Keeping one direction of a positive remainder for a quartic single well

(a) A particle on the line has H = −d²/dx² + V with V = x⁴ − 9x (ħ²/2m = 1). E₀ is its lowest energy. Compare V with a solvable potential, then improve that bound by the Cauchy–Schwarz inequality.
(b) As in (a), with V = 4x⁴ − 9x.

Bounds are rounded outwards (lower ones down, upper ones up). Percentages come from the rounded numbers as printed.

(a) With the harmonic potential V₀ = 4x² − 8x, H₀ has levels eₙ = 2(2n + 1) − 4. It has φ = e^(−(x − 1)²) at energy e₀ = −2 and a gap Δ = 4 above it. The remainder P = V − V₀ + 11/2 is nonnegative,
  V − V₀ + 11/2 = x⁴ − 4x² − x + 11/2 = (x² − 13/6)² + (1/3)(x − 3/2)² + 1/18 ≥ 0
and dropping it gives E₀ ≥ −2 − 11/2 = −15/2.

Keep instead P ≥ |Pφ⟩⟨Pφ|/⟨P⟩ and H₀ ≥ e₀ + Δ(1 − |φ⟩⟨φ|). Their sum exceeds e₀ by at least the lower eigenvalue δ of a 2 × 2 matrix on the span of φ and Pφ, with trace Δ + ⟨P²⟩/⟨P⟩ and determinant Δ⟨P⟩. Averaging over the normalized φ², x is Gaussian with mean 1 and variance 1/4, so ⟨x⟩ = 1, ⟨x²⟩ = 5/4, ⟨x³⟩ = 7/4, ⟨x⁴⟩ = 43/16, ⟨x⁵⟩ = 71/16, ⟨x⁶⟩ = 499/64 and ⟨x⁸⟩ = 7193/256. Then
  ⟨P⟩ = ⟨x⁴ − 4x² − x + 11/2⟩ = 43/16 − 5 − 1 + 11/2 = 35/16
  ⟨P²⟩ = ⟨x⁸ − 8x⁶ − 2x⁵ + 27x⁴ + 8x³ − 43x² − 11x + 121/4⟩ = 7193/256 − 499/8 − 71/8 + 1161/16 + 14 − 215/4 − 11 + 121/4 = 2281/256
  trace = 4 + (2281/256)/(35/16) = 4521/560 and determinant = 35/4
so E₀ ≥ −15/2 + δ = −15/2 + 4521/1120 − √((4521/1120)² − 35/4) > −6.22. From above, φ itself gives E₀ ≤ −15/2 + 35/16 = −85/16 < −5.31.

Take ψ = (1 + x)φ with φ = e^(−3(x − 1)²/2), so that ψ′/φ = 4 − 3x². Averaging over the normalized φ², x is Gaussian with mean 1 and variance 1/6, so ⟨x⟩ = 1, ⟨x²⟩ = 7/6, ⟨x³⟩ = 3/2, ⟨x⁴⟩ = 25/12, ⟨x⁵⟩ = 37/12 and ⟨x⁶⟩ = 347/72. Then
  norm = ⟨x² + 2x + 1⟩ = 7/6 + 2 + 1 = 25/6
  kinetic = ⟨9x⁴ − 24x² + 16⟩ = 75/4 − 28 + 16 = 27/4
  potential = ⟨x⁶ + 2x⁵ + x⁴ − 9x³ − 18x² − 9x⟩ = 347/72 + 37/6 + 25/12 − 27/2 − 21 − 9 = −2191/72
and E₀ ≤ (27/4 − 2191/72)/(25/6) = −341/60 < −5.68.

So −6.22 ≤ E₀ ≤ −5.68, a gap of 17% of the zero-point energy (3.11). Numerically (uncertified) E₀ ≈ −5.739. On the same scale the lower bounds −7.50 and −6.22 miss it by 57% and 15%, and the upper bounds −5.31 and −5.68 by 14% and 1.9%. The projection recovers 73% of what dropping P lost.

(b) With the harmonic potential V₀ = 9x² − 9x, H₀ has levels eₙ = 3(2n + 1) − 9/4. It has φ = e^(−3(x − 1/2)²/2) at energy e₀ = 3/4 and a gap Δ = 6 above it. The remainder P = V − V₀ + 41/8 is nonnegative,
  V − V₀ + 41/8 = 4x⁴ − 9x² + 41/8 = 4(x² − 9/8)² + 1/16 ≥ 0
and dropping it gives E₀ ≥ 3/4 − 41/8 = −35/8.

Averaging over the normalized φ², x is Gaussian with mean 1/2 and variance 1/6, so ⟨x²⟩ = 5/12, ⟨x⁴⟩ = 19/48, ⟨x⁶⟩ = 319/576 and ⟨x⁸⟩ = 6971/6912. Then
  ⟨P⟩ = ⟨4x⁴ − 9x² + 41/8⟩ = 19/12 − 15/4 + 41/8 = 71/24
  ⟨P²⟩ = ⟨16x⁸ − 72x⁶ + 122x⁴ − 369x²/4 + 1681/64⟩ = 6971/432 − 319/8 + 1159/24 − 615/16 + 1681/64 = 21395/1728
  trace = 6 + (21395/1728)/(71/24) = 52067/5112 and determinant = 71/4
so E₀ ≥ −35/8 + δ = −35/8 + 52067/10224 − √((52067/10224)² − 71/4) > −2.15. From above, φ itself gives E₀ ≤ −35/8 + 71/24 = −17/12 < −1.41.

Take ψ = (1 − x/2)φ with φ = e^(−3(x − 1)²/2), so that ψ′/φ = 3x²/2 − 9x/2 + 5/2. Averaging over the normalized φ², x is Gaussian with mean 1 and variance 1/6, so ⟨x⟩ = 1, ⟨x²⟩ = 7/6, ⟨x³⟩ = 3/2, ⟨x⁴⟩ = 25/12, ⟨x⁵⟩ = 37/12 and ⟨x⁶⟩ = 347/72. Then
  norm = ⟨x²/4 − x + 1⟩ = 7/24 − 1 + 1 = 7/24
  kinetic = ⟨9x⁴/4 − 27x³/2 + 111x²/4 − 45x/2 + 25/4⟩ = 75/16 − 81/4 + 259/8 − 45/2 + 25/4 = 9/16
  potential = ⟨x⁶ − 4x⁵ + 4x⁴ − 9x³/4 + 9x² − 9x⟩ = 347/72 − 37/3 + 25/3 − 27/8 + 21/2 − 9 = −19/18
and E₀ ≤ (9/16 − 19/18)/(7/24) = −71/42 < −1.69.

So −2.15 ≤ E₀ ≤ −1.69, a gap of 12% of the zero-point energy (3.80). Numerically (uncertified) E₀ ≈ −1.773. On the same scale the lower bounds −4.38 and −2.15 miss it by 69% and 9.9%, and the upper bounds −1.41 and −1.69 by 9.6% and 2.2%. The projection recovers 86% of what dropping P lost.